Entropy of the five-colouring problem on a two-dimensional net with coordination 3 and 4

The infinite net has sites A, B, C and D in each cell (x,y). The bonds are A–B, A–B(−1,0), A–C, A–D(0,−1), B–D, C–D, C–D(−1,0) and their translates, where a bare letter means cell 0. Each site has one of the colours a, b, c, d, e, and δᵢⱼ is 1 for equal colours and 0 otherwise. The Boltzmann weight has a factor (1 − δᵢⱼ) for each bond. Z sums these weights on a box of N sites with free boundaries. Bound p = lim (ln Z)/N, the entropy per site.

Bounds are rounded outwards (lower ones down, upper ones up). Gaps and percentages come from the printed numbers.

Label sublattices by y mod 2, and give the states a, b, c, d, e independent probabilities (1/3, 1/3, 0, 0, 1/3) on A₀, B₁, C₁ and D₀; (0, 0, 1/2, 1/2, 0) on A₁, B₀, C₀ and D₁, which breaks no exclusion. No state has an entropy above p, so p ≥ 0.8958.

Order the sites by y, then x, then letter, and write the weight as a product of one factor W per site, which depends on that site and on a few earlier ones, its shield. Summing over the last site turns its W into a number R(shield), and so on backwards, so each site multiplies Z by between min R and max R. Moving a positive factor from some sites in one W to their translates in another leaves p unchanged, and can make R more even. Each site is numbered 0, and its shield 1, 2, … is the first k of its list, but always includes those before the semicolon, with which it interacts.
A: B(−1,0), D(0,−1); D(−1,0), D(1,−1), D(2,−1), D(3,−1), D(−2,0)
B: A; D(1,−1), D(−1,0), D(2,−1), D(3,−1), D(−2,0), D(4,−1)
C: A, D(−1,0); B, D(1,−1), D(2,−1), D(−2,0), D(3,−1)
D: C, B; D(1,−1), D(−1,0), D(2,−1), D(−2,0), D(3,−1)
Shield states are listed up to permuting the colours. States that break an exclusion within the shield cannot occur, and are left out.

With nothing moved, only the sites that interact with site 0 matter.
A: W = (1 − δ₀₁)(1 − δ₀₂), so R(aa) = 4, R(ab) = 3.
B: W = (1 − δ₀₁), and R = 4 always.
C: W = (1 − δ₀₁)(1 − δ₀₂), so R(aa) = 4, R(ab) = 3.
D: W = (1 − δ₀₁)(1 − δ₀₂), so R(aa) = 4, R(ab) = 3.
Hence 3 × 4 × 3 × 3 ≤ e^(4p) ≤ 4 × 4 × 4 × 4, and 1.170 ≤ p ≤ 1.387.

At k = 2, move factors from 1,2 of A to 0,2 of B.
A: W = (1 − δ₀₁)(1 − δ₀₂) · (3/4)^δ₁₂, and R = 4×3/4 = 3 always.
B: W = (1 − δ₀₁) · (4/3)^δ₀₂, so R(aa) = 4, R(ab) = 4/3 + 3 = 13/3.
C: W = (1 − δ₀₁)(1 − δ₀₂), so R(aa) = 4, R(ab) = 3.
D: W = (1 − δ₀₁)(1 − δ₀₂), so R(aa) = 4, R(ab) = 3.
Hence 3 × 4 × 3 × 3 ≤ e^(4p) ≤ 3 × 13/3 × 4 × 4, and 1.170 ≤ p ≤ 1.335.

At k = 3, move factors from 1,2 of A to 0,2 of B; 2,3 of A to 3,0 of D; 1,3 of B to 0,3 of A; 1,2 of C to 0,3 of A; 2,3 of C to 3,0 of B and 1,2 of D to 0,3 of C.
A: With the exclusion already obeyed on 1–3, W = (1 − δ₀₁)(1 − δ₀₂) · (10/13)^(−δ₀₃ + δ₁₂) · (10/9)^δ₂₃ · (39/38)^δ₀₃, so R(aab) = 39/38 + 3×10/13 = 1647/494, R(abb) = 3×10/9 = 10/3, R(abc) = 507/380 + 2 = 1267/380.
B: W = (1 − δ₀₁) · (13/10)^δ₀₂ · (38/39)^δ₁₃ · (9/10)^δ₀₃, so R(aaa) = 4×38/39 = 152/39, R(aab) = 9/10 + 3 = 39/10, R(aba) = 19/15 + 3×38/39 = 817/195, R(abb) = 117/100 + 3 = 417/100, R(abc) = 13/10 + 9/10 + 2 = 21/5.
C: With the exclusion already obeyed on 1–3, W = (1 − δ₀₁)(1 − δ₀₂) · (10/13)^δ₁₂ · (10/9)^δ₂₃ · (4/3)^δ₀₃, and R = 40/39 + 3×10/13 = 10/3 always.
D: W = (1 − δ₀₁)(1 − δ₀₂) · (9/10)^δ₀₃ · (3/4)^δ₁₂, so R(aaa) = R(aba) = R(abb) = 4×3/4 = 3, R(aab) = 27/40 + 3×3/4 = 117/40, R(abc) = 9/10 + 2 = 29/10.
Hence 10/3 × 152/39 × 10/3 × 29/10 ≤ e^(4p) ≤ 1267/380 × 21/5 × 10/3 × 3, and 1.208 ≤ p ≤ 1.236.

At k = 4, move factors from 1,2 of A to 0,2 of B; 2,3 of A to 3,0 of D; 1,2 of B to 0,4 of A; 1,3 of B to 0,3 of A; 1,2 of C to 0,3 of A; 2,3 of C to 3,0 of B and 1,2 of D to 0,3 of C.
A: With the exclusion already obeyed on 1–3, W = (1 − δ₀₁)(1 − δ₀₂) · (10/13)^(−δ₀₃ + δ₁₂) · (10/9)^δ₂₃ · (14/15)^δ₀₄ · (39/38)^δ₀₃, so R(aaba) = 3.334, R(aabb) = 3.266, R(aabc) = 3.283, R(abba) = R(abbb) = 3.333, R(abbc) = 3.259, R(abca) = R(abcb) = 1.334 + 2 = 3.334, R(abcc) = 1.245 + 2 = 3.245, R(abcd) = 3.268.
B: W = (1 − δ₀₁) · (13/10)^δ₀₂ · (15/14)^δ₁₂ · (38/39)^δ₁₃ · (9/10)^δ₀₃, so R(aaaa) = R(aaab) = 4×95/91 = 380/91, R(aaba) = R(aabb) = R(aabc) = 27/28 + 3×15/14 = 117/28, R(abaa) = R(abab) = R(abac) = 19/15 + 3×38/39 = 817/195, R(abba) = R(abbb) = R(abbc) = 117/100 + 3 = 417/100, and otherwise R = 21/5.
C: With the exclusion already obeyed on 1–3, W = (1 − δ₀₁)(1 − δ₀₂) · (10/13)^δ₁₂ · (10/9)^δ₂₃ · (4/3)^δ₀₃, and R = 40/39 + 3×10/13 = 10/3 always.
D: With the exclusion already obeyed on 1–4, W = (1 − δ₀₁)(1 − δ₀₂) · (9/10)^δ₀₃ · (3/4)^δ₁₂, so R(aabb) = R(aabc) = 27/40 + 3×3/4 = 117/40, R(abcb) = R(abcc) = R(abcd) = 9/10 + 2 = 29/10, and otherwise R = 3.
Hence, rounding outwards, 3.245 × 417/100 × 10/3 × 29/10 ≤ e^(4p) ≤ 3.335 × 21/5 × 10/3 × 3, and 1.218 ≤ p ≤ 1.236.

Next, arbitrary moved factors are optimized for each side separately, the lower one by a local search. The upper bound is then the Markov entropy decomposition, which replaces the entropy per site by that of a site given its shield. Gaps are relative to Δ ≈ 1.23, the midpoint of the best bounds.
k | shield states | p ≥ | p ≤ | gap/Δ | time
1 | 7 | 1.170 | 1.387 | 18% | 0.04 s
2 | 8 | 1.170 | 1.335 | 13% | 0.05 s
3 | 16 | 1.209 | 1.236 | 2.2% | 0.05 s
4 | 45 | 1.2228 | 1.2282 | 0.44% | 0.08 s
5 | 163 | 1.22656 | 1.22733 | 0.063% | 0.1 s
6 | 652 | 1.22668 | 1.22713 | 0.037% | 0.4 s
7 | 2,814 | 1.226937 | 1.227013 | 0.0062% | 11 s

The Bethe approximation, 1.2189, lies 0.65% of Δ below the best lower bound. At k = 5, the upper bound is 1.387 with nothing moved, no better with one-site factors, 1.23003 with pairs, 1.22756 with triples and 1.22733 with four-site factors, as with all factors.